A sum of squares for two coupled anharmonic coordinates

(a) A particle in two dimensions has H = −∇² + V with V = x⁴/4 + 4x²y² + 2y⁴ + y²/4 (ħ²/2m = 1). E₀ is its lowest energy. Enclose E₀ between a sum of squares and a Gaussian.
(b) As in (a), with V = x⁴/4 + 4x²y² + 4y⁴ + y²/4.
(c) As in (a), with V = x⁴/4 + 4x²y² + 9y⁴ + y²/4.

Bounds are rounded outwards (lower ones down, upper ones up). Gaps and percentages come from the rounded numbers as printed.

(a) For any real vector field W, H = ΣAᵢ†Aᵢ + U with Aᵢ = ∂ᵢ + Wᵢ and U = V + div W − |W|². So E₀ ≥ min U.

W = (2x/3, 2y/3) has div W = 4/3 and |W|² = 4x²/9 + 4y²/9, so
  U = x⁴/4 + 4x²y² + 2y⁴ − 4x²/9 − 7y²/36 + 4/3
    = (1/4)(x² − 8/9)² + 2(y² − 7/144)² + 4x²y² + 1303/1152
and E₀ ≥ 1303/1152 > 1.13.

W = (5x/6, 3y/2) has div W = 7/3 and |W|² = 25x²/36 + 9y²/4, so
  U = x⁴/4 + 4x²y² + 2y⁴ − 25x²/36 − 2y² + 7/3
    = (1/4)(x² + 8y²/3 − 25/18)² + (2/9)(y² − 1/3)² + 8x²y²/3 + 263/144
and E₀ ≥ 263/144 > 1.82.

Upper bound. Let ψ² be Gaussian with variances (α, β) and mean 0, so that its kinetic energy is 1/(4α) + 1/(4β). Here ⟨V⟩ = 3α²/4 + 4αβ + 6β² + β/4. With α = 2/5 and β = 1/5, E₀ ≤ (5/8 + 5/4) + (3/25 + 8/25 + 6/25 + 1/20) = 521/200 < 2.61.

So 1.82 ≤ E₀ ≤ 2.61, a gap of 31% of the zero-point energy. Numerically (uncertified) E₀ ≈ 2.530. On the same scale the lower bounds 1.13 and 1.82 miss it by 55% and 28%, and the upper by 3.2%.

(b) W = (2x/3, 2y/3) has div W = 4/3 and |W|² = 4x²/9 + 4y²/9, so
  U = x⁴/4 + 4x²y² + 4y⁴ − 4x²/9 − 7y²/36 + 4/3
    = (1/4)(x² + y² − 8/9)² + (15/4)(y² − 1/30)² + 7x²y²/2 + y²/2 + 7333/6480
and E₀ ≥ 7333/6480 > 1.131.

W = (5x/6, 11y/6) has div W = 8/3 and |W|² = 25x²/36 + 121y²/36, so
  U = x⁴/4 + 4x²y² + 4y⁴ − 25x²/36 − 28y²/9 + 8/3
    = (1/4)(x² + 3y² − 25/18)² + (7/4)(y² − 37/126)² + 5x²y²/2 + 1153/567
and E₀ ≥ 1153/567 > 2.033.

Upper bound. Here ⟨V⟩ = 3α²/4 + 4αβ + 12β² + β/4. With α = 2/5 and β = 1/5, E₀ ≤ (5/8 + 5/4) + (3/25 + 8/25 + 12/25 + 1/20) = 569/200 = 2.845.

So 2.033 ≤ E₀ ≤ 2.845, a gap of 29% of the zero-point energy. Numerically (uncertified) E₀ ≈ 2.7982. On the same scale the lower bounds 1.131 and 2.033 miss it by 60% and 27%, and the upper by 1.7%.

(c) W = (x, y) has div W = 2 and |W|² = x² + y², so
  U = x⁴/4 + 4x²y² + 9y⁴ − x² − 3y²/4 + 2
    = (1/4)(x² + 2y² − 2)² + 8(y² + 1/64)² + 3x²y² + y² + 511/512
and E₀ ≥ 511/512 > 0.998.

W = (x, 5y/2) has div W = 7/2 and |W|² = x² + 25y²/4, so
  U = x⁴/4 + 4x²y² + 9y⁴ − x² − 6y² + 7/2
    = (1/4)(x² + 6y² − 2)² + x²y² + 5/2
and E₀ ≥ 5/2 = 2.5.

Upper bound. Here ⟨V⟩ = 3α²/4 + 4αβ + 27β² + β/4. With α = 1/2 and β = 1/6, E₀ ≤ (1/2 + 3/2) + (3/16 + 1/3 + 3/4 + 1/24) = 53/16 < 3.313.

So 2.500 ≤ E₀ ≤ 3.313, a gap of 25% of the zero-point energy. Numerically (uncertified) E₀ ≈ 3.2373. On the same scale the lower bounds 0.998 and 2.500 miss it by 69% and 23%, and the upper by 2.3%.